Lower bounds from smaller clusters, for charges (+2, +2, −1, −2) of masses (5, 5, 5, 1)

Four point charges move in continuous three-dimensional space, with H = Σ pᵢ²/2mᵢ + Σᵢ<ⱼ qᵢqⱼ/rᵢⱼ and ħ = 1. Particles 1 to 4 have charges +2, +2, −1, −2 and masses 5, 5, 5, 1. E is the bottom of the spectrum, at zero total momentum, with identical particles symmetric in space. Labels such as 13 name groups of particles. Bound E by splitting H.

Bounds are rounded outwards (lower ones down, upper ones up). Gaps, and percentages of them, come from the printed numbers.

If H is split into pieces, E is at least the sum of their ground energies. An attraction −g/r with kinetic energy νk²/2, where the momentum k is conjugate to the separation, has the ground energy −g²/(2ν). An isolated pair has ν = 1/mᵢ + 1/mⱼ:
attracting pairs | g | ν | energy alone
13, 23 | 2 | 0.4 | −5
14, 24 | 4 | 1.2 | −20/3

Drop the repulsions (12, 34) and divide each particle's kinetic energy equally among its attractions. Rounded down, the pairs get ν₁₃ = ν₂₃ = 0.2; ν₁₄ = ν₂₄ = 0.6, so E ≥ −½[2 × 4/0.2 + 2 × 16/0.6] ≥ −46.667. Better, particle 1 gives 0.83 to 13 and 0.17 to 14; 2 gives 0.83 to 23 and 0.17 to 24; 3 gives 0.5 to 13 and 0.5 to 23; 4 gives 0.5 to 14 and 0.5 to 24. Then ν₁₃ = ν₂₃ = 0.266; ν₁₄ = ν₂₄ = 0.534, and E ≥ −½[2 × 4/0.266 + 2 × 16/0.534] ≥ −45.001.

At zero total momentum p₁ can be eliminated, and any combination Σcₙpₙ with cⱼ − cᵢ = 1 (and c₁ = 0) is conjugate to the separation of i and j. A semidefinite program picks
k₁₃ = 0.6p₂ + p₃ + 0.38p₄, ν₁₃ = 0.299
k₁₄ = 0.34p₂ + 0.22p₃ + p₄, ν₁₄ = 0.792
k₂₃ = −0.6p₂ + 0.4p₃ − 0.21p₄, ν₂₃ = 0.299
k₂₄ = −0.34p₂ − 0.12p₃ + 0.66p₄, ν₂₄ = 0.792
To three decimals, Σνk² is 0.398p₂² + 0.397p₃² + 1.193p₄² + 0.398p₂·p₃ + 0.395p₂·p₄ + 0.4p₃·p₄, and twice the kinetic energy is 0.4p₂² + 0.4p₃² + 1.2p₄² + 0.4p₂·p₃ + 0.4p₂·p₄ + 0.4p₃·p₄. Unrounded, the latter minus the former is positive semidefinite. So E ≥ −½[2 × 4/0.299 + 2 × 16/0.792] ≥ −33.580.

A triple can also keep part of a repulsion. Each takes a positive part of the kinetic form, which fixes its three ν (rounded here, with their shares of the isolated values; the rest of each is spent in triples that lack that pair). Its energy is at least inf (hφ)/φ for its Hamiltonian h and any φ > 0 (Barta). Here log φ is a polynomial of 255 terms in compactified distances, and Bernstein expansions verify the infimum. With optimized shares:
134 (and likewise 234): potential −0.8/r₁₃ − 1.04/r₁₄ + 1/r₃₄, with ν₁₃ = 0.1654 (41%), ν₁₄ = 0.2537 (21%), ν₃₄ = 0.0335 (2.8%). Its pair 14 alone would have −2.132, and the triple is above −2.1455.
123: potential −1.2/r₁₃ − 1.2/r₂₃ + 1.4/r₁₂, with ν₁₃ = 0.2232 (56%), ν₂₃ = 0.2232 (56%), ν₁₂ = 0.0204 (5.1%). Its pair 13 alone would have −3.226, and the triple is above −3.2525.
124: potential −2.96/r₁₄ − 2.96/r₂₄ + 2.6/r₁₂, with ν₁₄ = 0.9230 (77%), ν₂₄ = 0.9230 (77%), ν₁₂ = 0.0354 (8.9%). Its pair 14 alone would have −4.746, and the triple is above −6.0280.
So E ≥ −2 × 2.1455 − 3.2525 − 6.0280 ≥ −13.572.

From above, 200 correlated Gaussians give E ≤ −12.060, in ball arithmetic. Relative to that energy:
pieces | E ≥ | gap | seconds
pairs, equal shares | −46.667 | 287% | –
pairs, tuned shares | −45.001 | 273% | –
pairs, mixed momenta | −33.580 | 178% | 0.02
triples | −13.572 | 13% | 68
Thus −13.572 ≤ E ≤ −12.060, from the row for triples. Triples close 93% of the gap that pairs leave.

The rest is uncertified. The triples' own trial energies add up to −13.505, so up to about 4.4% of their gap comes from bounding them, and the rest from the splitting. With the repulsions dropped, the best triples would give about −32.2. In the Gaussian state the repulsion is 6.60 (12) and 3.68 (34), or 48% of the pairs' gap of 21.520. Each triple's mean in that state exceeds its bound. The last column is the loss, relative to |E|, of the best splitting without that triple and its copies.
triple | mean | excess, over all copies | loss without it
134 (×2) | −1.7073 | 0.8764 | 34%
123 | −3.0614 | 0.1911 | 17%
124 | −5.5847 | 0.4433 | 59%

The relaxations' optimal ⟨1/r⟩, beside the Gaussian state's:
pairs | coupling | pairs' optimum | triples' optimum | Gaussians
12 | +4 | dropped | 1.7 | 1.65
13, 23 | −2 | 6.69 | 3.6 | 3.33
14, 24 | −4 | 5.05 | 2.8 | 2.64
34 | +2 | dropped | 1.5 | 1.84